Is there a complete gap above band 1 of an oblique lattice with plane group p2?

An atom in the infinite continuum has H = −∇² + V with

V = 2 cos y + 2 cos(x − y).

The coordinates are the phases bᵢ·r of the cell's reciprocal basis, so ∇² = ∂x² + 0.5∂x∂y + 1.25∂y², with energies in units of ħ²b₁²/2m. Reciprocal vectors G = (h, j) have integer entries, and |G|² = h² + 0.5hj + 1.25j². Bound Δ = min E₂(k) − max E₁(k), over the whole Brillouin zone of the primitive cell. Γ is the point k = 0.

Bounds are rounded outwards (lower ones down, upper ones up), and squared distances are rounded up. Percentages and bounds on Δ come from the printed numbers, unless marked “before rounding” or “by slope”.

Term by term, V ≥ v = −(2×1 + 2×1) = −4. Treated as separate oscillators (uncertified), the wells give Δ ≈ 1.4.

well at (in units of π) | per primitive cell | V | curvatures κ | quanta √(2κ) | lowest level
(0, 1) | 1 | −4.00 | 0.938, 5.06 | 1.37, 3.18 | −1.73

Symmetry and time reversal leave 1/2 of the zone, a polygon with corners (5/38, −10/19), (−5/38, 10/19), (23/38, −8/19), (15/38, 8/19) and (15/38, −11/19), where |k|² ≤ 35/76. Plane waves up to a cutoff give upper bounds. On the rest H(k) ≥ d(G) = (|G| − |k|max)² − 4. If every d exceeds −0.6, subtracting Σ V|G⟩⟨G|V/(d + 0.6) over them (Schur) gives a lower matrix, whose levels below −0.6 are lower bounds at every k. Where a coarse search puts the edges, the two matrices give:

G² up to | waves | least d | E₁ at about (0.511, −0.442) | E₂ at (1/2, 0)
4 | 11 | (√4.25 − 0.679)² − 4 ≈ −2.1 | ≤ −1.54, no lower bound | ≤ −0.51, no lower bound
7 | 23 | (√8.75 − 0.679)² − 4 ≈ 1.2 | [−1.936, −1.876] | [−0.862, −0.801]
17 | 51 | (√18.25 − 0.679)² − 4 ≈ 8.9 | [−1.89817, −1.89755] | [−0.81966, −0.81947]
34.25 | 97 | (√34.75 − 0.679)² − 4 ≈ 23.2 | [−1.89795, −1.89794] | [−0.81958, −0.81957]

With 97 waves, the symmetry points and corners show that Δ ≤ −0.81 + 1.9 = 1.09:

k | levels for V = 0 | E₁ | E₂
Γ | 0, 1 (×2) | [−1.91, −1.90] | [−0.72, −0.71]
(1/2, 0) | 1/4 (×2) | [−1.90, −1.89] | [−0.82, −0.81]
(0, 1/2) | 5/16 (×2) | [−1.91, −1.90] | [−0.74, −0.73]
(1/2, −1/2) | 7/16 (×2) | [−1.90, −1.89] | [−0.79, −0.78]
(5/38, −10/19) | 0.33 (×2) | [−1.91, −1.90] | [−0.75, −0.74]
(23/38, −8/19) | 0.46 (×3) | [−1.90, −1.89] | [−0.79, −0.78]

In between, use that H(k) − |k|² is affine in k. Cut the domain into six cells and freeze the lowest state of each centre. Its energy is at least E₁ and convex in k, so the corners prove E₁ ≤ −1.66:

corners | top Ritz value there
(0, 0), (−5/38, 10/19), (15/38, 8/19) | −1.76, −1.82, −1.77
(5/38, −10/19), (0, 0), (5/19, −1/19) | −1.76, −1.85, −1.85
(5/38, −10/19), (23/38, −8/19), (5/19, −1/19) | −1.79, −1.82, −1.81
(5/38, −10/19), (23/38, −8/19), (15/38, −11/19) | −1.83, −1.82, −1.89
(5/19, −1/19), (0, 0), (15/38, 8/19) | −1.86, −1.83, −1.72
(5/19, −1/19), (23/38, −8/19), (15/38, 8/19) | −1.87, −1.69, −1.66

For E₂, cut the domain afresh, and in each cell add to the lower matrix a large multiple of the projector on the centre's lowest state. That has rank one, so the least eigenvalue μ is still at most E₂. For any point c, μ − |k − c|² is concave in k, so its least value at the corners bounds the whole cell. With rounded entries this gives E₂ ≥ −1.03:

corners | μ there | c | squared distance to c | least difference
(0, 0), (−5/38, 10/19), (15/38, 8/19) | −0.78, −0.76, −0.90 | (0.25, 0.27) | 0.19, 0.18, 0.07 | −0.97
(5/38, −10/19), (0, 0), (5/19, −1/19) | −0.78, −0.72, −0.81 | (0.2, −0.27) | 0.10, 0.11, 0.07 | −0.88
(5/38, −10/19), (23/38, −8/19), (5/19, −1/19) | −0.83, −0.85, −0.78 | (0.35, −0.39) | 0.09, 0.07, 0.14 | −0.92
(5/38, −10/19), (23/38, −8/19), (15/38, −11/19) | −0.81, −0.86, −0.79 | (0.41, −0.46) | 0.10, 0.05, 0.02 | −0.91
(5/19, −1/19), (0, 0), (15/38, 8/19) | −0.78, −0.78, −0.89 | (0.24, 0.26) | 0.12, 0.18, 0.07 | −0.96
(5/19, −1/19), (23/38, −8/19), (15/38, 8/19) | −0.81, −0.79, −0.83 | (0.5, 0.02) | 0.08, 0.24, 0.20 | −1.03

Conversely, E₁ ≥ −1.897924 at (17/32, −5/16), found by the bisection below, and E₂ ≤ −0.819577 at (1/2, 0), so Δ ≤ 1.078347. The slack is the distance to that, as a share of its size. Now bisect the worst cell repeatedly, each half keeping its parent's bound if that is better. Here the corner values and distances aren't rounded. For comparison, the last column uses only that √(E + 4) has slope at most 1 in k, with at least as many cells.

cells | max E₁ ≤ | min E₂ ≥ | Δ ≥ | slack | time | Δ ≥, by slope
3 + 3 | −1.35 | −1.23 | 0.12 | 89% | 26 ms | −3.69
6 + 6 | −1.66 | −1.02 | 0.64 | 41% | 62 ms | −2.06
24 + 24 | −1.853 | −0.837 | 1.016 | 5.8% | 0.3 s | −0.26
100 + 100 | −1.8909 | −0.8196 | 1.0713 | 0.65% | 1.2 s | 0.46
400 + 100 | −1.89711 | −0.81959 | 1.07752 | 0.077% | 2.5 s | 0.79
1600 + 100 | −1.897890 | −0.819587 | 1.078303 | 0.0041% | 6.9 s | 0.95

So 1.078303 ≤ Δ ≤ 1.078347, and the gap is complete. Before rounding, the cutoff's uncertainty in the two levels behind the upper bound makes up under 1% of this interval. Discarding the cells whose bounds rule them out puts the minimum within 0.06 of (1/2, 0), up to symmetry. The oscillator estimate is about 1.3 times the gap.

The same proof at other depths gives:

V scaled by | max E₁ | min E₂ | Δ
0.25 | [0.02, 0.03] | [0.17, 0.19] | [0.14, 0.17]
0.5 | [−0.56, −0.54] | [−0.03, −0.02] | [0.51, 0.54]
0.75 | [−1.21, −1.19] | [−0.37, −0.36] | [0.82, 0.85]
1 | [−1.897924, −1.897890] | [−0.819587, −0.819577] | [1.078303, 1.078347]